Quantum bond vibrations in a C₁₈H₁₂ skeleton with one four-membered ring, two six-membered rings and one eight-membered ring

In a Su–Schrieffer–Heeger model without Coulomb terms, 18 π electrons in all, each of spin ½, move on 18 carbon atoms, bonded along 1–2–3–4–5–6–1, 4–8–9–10–11–12–13–14–7–8, 5–7, 10–18–17–16–15–11. The one-electron matrix h has −t on each of the 21 bonds, and each t is the coordinate of its own untruncated oscillator, with the potential (t − 1)²/κ and the quantum ω. In units of an unstrained bond's hopping, κ = 0.6 and ω = 0.05. Enclose the ground energy E, counted from the free oscillators' zero-point energy.

Bounds are rounded outwards (lower ones down, upper ones up), and both terms of a bond's energy are rounded so as to lower it. The tables' gaps come from the printed numbers.

At t = 1, det(x + h) = (x − 1)(x + 1)(x¹⁶ − 20x¹⁴ + 158x¹² − 636x¹⁰ + 1402x⁸ − 1677x⁶ + 993x⁴ − 225x² + 9). The occupied Hückel levels are −2.538, −2.207, −1.690, −1.561, −1.322, −1.098, −1.000, −0.624, −0.224, which before rounding give −24.529. A Lewis structure that doubles 1–6, 2–3, 4–5, 7–14, 8–9, 10–18, 11–15, 12–13, 16–17, at t = 1.6, gives E ≤ −9·2.6 = −23.4.

At any geometry the electrons' energy is at least −tr|X|, with X = h − μ, and tr|X| ≤ tr(A + XA⁻¹X)/2 for every matrix A > 0. That is quadratic in the t's, so H lies above a set of softened harmonic oscillators. For μ = 0 and a diagonal A, each atom adds −A/2. A bond gains −ct², with c the mean of 1/A on its two atoms, and its ground energy is −c/(1 − κc) + (ω/2)(√(1 − κc) − 1).
A = 2.1, as in McClelland's bound, gives E ≥ −18·1.05 − 21(0.6667 + 0.0039) = −32.9826. Better, take A = 2 on the twelve atoms with two bonds and 2.4 on the six atoms with three bonds:
eight bonds of type 2–2: c = 1/2, 1 − κc = 7/10, energy −0.7143 − 0.0041
eight bonds of type 2–3: c = 11/24, 1 − κc = 29/40, energy −0.6322 − 0.0038
five bonds of type 3–3: c = 5/12, 1 − κc = 3/4, energy −0.5556 − 0.0034
So E ≥ −(12·2 + 6·2.4)/2 − 8·0.7184 − 8·0.636 − 5·0.559 = −32.8302.

From above, relaxing the bonds to t = 1 + κp, with p the bond order, moves the levels to −3.33, −2.97, −2.35, −2.14, −1.80, −1.50, −1.37, −0.92, −0.49, at an elastic cost of 4.630. From the unrounded levels, that determinant gives E ≤ −29.106, and mixing in states with one phonon and one electron–hole pair gives E ≤ −29.137 (40 ms). The unrounded levels' HOMO–LUMO gap goes from 0.448 to 0.981. The tables give upper minus lower bound relative to the upper bound's gain over Hückel, here 4.608. The choice A = |X|, with μ at the Fermi level, makes the inequality exact at one geometry. At the relaxed one its diagonal is 1.84, 1.84, 1.82, 2.02, 2.03, 1.82, 1.95, 1.98, 1.71, 2.09, 2.09, 1.72, 1.79, 1.75, 1.80, 1.84, 1.84, 1.80. The first two rows are worked above, and each later bound is a separate certificate with a full matrix A.
A | E ≥ | gap
a number | −32.9826 | 83%
by number of bonds | −32.8302 | 80%
|X| with every t ≈ 1.35 | no bound: the oscillators are unstable | undefined
|X| at the relaxed geometry | −29.242 | 2.3%
optimized (10 ms) | −29.241 | 2.3%

At the relaxed geometry the comparison potential touches the true one and is convex, so for classical nuclei that geometry is the global minimum (to 10⁻⁶ in energy). The optimized A leaves frequencies of 0.56 to 0.87 times ω. Against the determinant it loses 0.135, 0.77% of that in the potential's minimum and 99.23% in zero-point energy, while the phonon admixture gains 0.031. Uncertified:
bonds | Hückel p | relaxed t | mean t in the lower bound
1–2, 10–18 | 0.63 | 1.38 | 1.38
1–6, 2–3 | 0.68 | 1.41 | 1.40
3–4, 11–15 | 0.62 | 1.38 | 1.38
4–5 | 0.50 | 1.33 | 1.32
4–8 | 0.41 | 1.21 | 1.21
5–6 | 0.61 | 1.38 | 1.38
5–7, 9–10 | 0.42 | 1.22 | 1.22
7–8 | 0.28 | 1.15 | 1.15
7–14 | 0.76 | 1.49 | 1.48
8–9, 12–13 | 0.79 | 1.51 | 1.50
10–11 | 0.54 | 1.34 | 1.33
11–12 | 0.42 | 1.22 | 1.23
13–14 | 0.49 | 1.25 | 1.26
15–16 | 0.66 | 1.39 | 1.40
16–17 | 0.66 | 1.40 | 1.39
17–18 | 0.65 | 1.39 | 1.39

one change | range of relaxed t | E ≥, relaxed A | E ≥, optimized A | E ≤ | gap
ω = 0.03 | as above | −29.188 | −29.187 | −29.125 | 1.3%
ω = 0.3 | as above | −29.916 | −29.881 | −29.272 | 13%
ω = 0.5 | as above | −30.455 | −30.363 | −29.360 | 21%
ω = 1 | as above | −31.804 | −31.485 | −29.535 | 39%
κ = 0.1 | 1.03 to 1.08 | −25.314 | −25.314 | −25.291 | 3.0%
κ = 0.2 | 1.05 to 1.16 | −26.099 | −26.098 | −26.056 | 2.8%
κ = 0.3 | 1.08 to 1.25 | −26.883 | −26.883 | −26.822 | 2.7%
κ = 1.2 | 1.26 to 2.07 | −33.997 | −33.995 | −33.830 | 1.8%
κ = 1.5 | 1.31 to 2.36 | −36.395 | −36.394 | −36.206 | 1.6%